Onsager's bound for 52 line charges in a round harmonic trap

52 classical line charges (or point vortices) move in a plane: 50 of kind A (charge q = 1, stiffness s = 1) and 2 of kind B (charge q = 1, stiffness s = 6). A pair at distance r has the energy −qq′ ln r, and the trap gives each particle qsρ²/2, where ρ is its distance from the centre. Enclose the lowest energy E₀.

Bounds are rounded outwards (lower ones down, upper ones up). Percentage gaps come from the printed bounds.

Onsager's idea is to smear each charge over a disc of radius a. By Newton's theorem that can only lower the repulsions, and it adds the self-energy q²(1/8 − ½ ln a). The result is a charged fluid, whose energy is convex in its density, so it can't lie below the fluid's equilibrium.

The fluid. A layer that encloses the charge y balances at ρ² = y/s, and adds (y/2)(1 − ln(y/s)) per unit charge, whose integral is y²(3/8 − ¼ ln(y/s)). Stiffer kinds lie inside, with empty gaps between them.
kind | y | ρ | energy
B | 0 to 2 | 0 to 0.577 | 2.599
A | 2 to 52 | 1.414 to 7.211 | −1657.848
The total is −1655.249.

Smearing also raises a particle's trap energy by (1/4)qsa². The two costs are least at a² = q/s, when the disc has the fluid's density, and then total q²(3/8 − ½ ln a). The table uses the unrounded a.
kind | a | cost each | cost in all
A | 1 | 0.375 | 18.750
B | 0.4082 | 0.82294 | 1.646
Subtracting 20.396 gives E₀ ≥ −1675.645.

The best of 300 numerical descents gives −1675.645 ≤ E₀ ≤ −1675.181. Its particles lie at these ρ:
kind | fluid | crystal | 2a | median distance to the nearest particle of any kind
A | 1.41–7.21 | 50 at 2.07–6.47 | 2.00 | 1.71
B | 0.00–0.58 | 2 at 0.28–0.30 | 0.82 | 0.58

Overlapping discs account for 16.4% of the gap (uncertified, from unrounded values): 89 AA pairs within 2.00, the closest at 1.61 (13.3%) and 1 BB pair within 0.82, the closest at 0.58 (3.1%). The rest is the smeared crystal's energy above the fluid's. Relative to Σq² = 52, the gap is 0.89%. Other shapes, each at its best size, do no better:
smearing | lower bound | gap
hollow rings | −1678.16 | 5.7%
Gaussian clouds | −1676.65 | 2.8%
discs of one radius, 0.916 | −1677.04 | 3.6%